Delsarte–Yudin bounds for 76 axes on ℝP⁵ with the image-screened repulsion 1/r − 1/√(r² + 0.64)

N = 76 undirected axes in ℝ⁶ act as classical particles. Two at an angle θ have the distance r = sin θ. The energy E sums 1/r − 1/√(r² + 0.64) over all 2850 pairs, and E₀ is its minimum.

Bounds are rounded outwards (lower ones down, upper ones up). Gaps come from the printed bounds, and shares of the gap are rounded so that they add up.

Write 1/r − 1/√(r² + 0.64) as f(t), with t = cos²θ. The zonal polynomials of ℝP⁵ are P₁ = (6t − 1)/5, P₂ = (80t² − 48t + 3)/35, P₃ = (112t³ − 120t² + 30t − 1)/21, P₄ = (2304t⁴ − 3584t³ + 1680t² − 240t + 5)/165, … By the addition theorem, each structure factor S_k = 1 + (1/38) Σ_pairs P_k(t) is a sum of squares. For h = Σ c_k P_k,
E = 2888 c₀ − 38 h(1) + Σ_pairs (f − h) + 38 Σ_(k≥1) c_k S_k,
so E₀ ≥ 2888 c₀ − 38 h(1) if h ≤ f and c₁, c₂, … ≥ 0.

Where should h touch f? The uniform moments are ⟨t^j⟩ = 1/6, 1/16, 1/32, 7/384, … If S₁ to S_m vanished, a particle's 75 partners would have Σ t^j = 76⟨t^j⟩ − 1 = 35/3, 15/4, 11/8, 37/96, … up to j = m. Rule m, the Gauss or Radau quadrature for these sums, puts w partners at each root t of a polynomial. As f's derivatives are nonnegative, its Hermite interpolant there is an h ≤ f. Each has c_k ≥ 0, and proves E₀ ≥ 38 Σ w f. The last column is the rule's own 1 + Σ w P_(m+1)(t), which no real configuration can make negative. All entries are calculated from the unrounded t and w.
m | polynomial | t (w) | f(t) | lower bound | S_(m+1)
1 | 45t − 7 | 0.156 (75) | 0.2675 | 762.2 | −4.4
2 | t(28t − 9) | 0 (38.7), 9/28 (36.3) | 0.2191, 0.3431 | 795.50 | −0.90
3 | 220t² − 90t + 3 | 0.037 (48.44), 0.372 (26.56) | 0.2291, 0.3741 | 799.311 | 1.8
At m = 4, the rule has a root outside (0, 1). Rule 3 has S₅ = 1.7, S₆ = −0.32, S₇ = 1.8, S₈ = 0.83, S₉ = 1.0.

For an explicit h of degree 3, round the nodes to 0.05, 0.05, 0.35, 0.35 (doubled where h is tangent). Calculated unrounded and shown to 6 decimals, f's divided differences are
order 0: 0.232927, 0.232927, 0.359896, 0.359896
order 1: 0.290601, 0.423232, 0.612853
order 2: 0.442103, 0.63207
order 3: 0.633224
h = 0.232927 + 0.290601(t − 0.05) + 0.442103(t − 0.05)² + 0.633224(t − 0.05)²(t − 0.35)
= 0.218948 + 0.270137t + 0.157152t² + 0.633224t³
= 0.293581 + 0.501573 P₁ + 0.365578 P₂ + 0.118729 P₃.
Here f − h = (t − 0.05)²(t − 0.35)² f⁽⁴⁾(ξ)/24 ≥ 0, h(1) = 1.279461 and E₀ ≥ 799.24.

Rule 3 violates S₆ ≥ 0. Linear programs go further, with h ≤ f proved in interval arithmetic.
degree | k > 3 held at S_k ≈ 0 | nearest shells t (w) with w ≥ 0.01, uncertified | lower bound | next S_k ≤ −0.002 (k ≤ 16) | seconds
6 | 6 | 0 (13.05), 0.055 (36.19), 0.376 (25.77) | 799.399 | – | 0.06

The best of 1000 numerical descents has, numerically, 76 inequivalent sites, with t from 0 to 0.492. Its verified energy gives 799.399 ≤ E₀ ≤ 799.974. Random positions average 860.23, so the correlation energy (the amount that the upper bound saves) is 60.26. Relative to the correlation energy, the gap is 63% at degree 1, 7.4% at 2, 1.1% at 3 and 0.95% at 6.

Of the remaining gap of 0.575, Σ (f − h) supplies 52.5% (all shares are uncertified, and from unrounded values). Here the trial's pairs are assigned to the relaxed optimum's nearest shell in t:
r | partners, relaxed | partners, trial | share of gap
0.790 | 25.8 | 25.82 | 43.0%
0.972 | 36.2 | 23.42 | 8.9%
1.000 | 13.0 | 25.76 | 0.6%
The S_k supply 47.5%. Forbidding P_k at degree 6 adds the last column to the relative gap. A 0 means zero within the solvers' tolerance.
k | c_k | relaxed S_k | trial S_k | share of gap | loss
1 | 0.508 | 0 | 4.3×10⁻⁵ | 0.2% | 256%
2 | 0.381 | 0 | 0.00045 | 1.1% | 58%
3 | 0.129 | 0 | 0.014 | 12.0% | 5.4%
4 | 0 | 1.8 | 2.0 | 0% | 0
5 | 0 | 1.5 | 0.96 | 0% | 0
6 | 0.00785 | 0 | 0.66 | 34.2% | 0.15%

No slack term can exceed the gap, so a ground state has every r ≥ 0.36 (by interval bounds on the last f − h; the trial's least is 0.713) and S₁ ≤ 0.575/(38c₁) ≤ 0.030.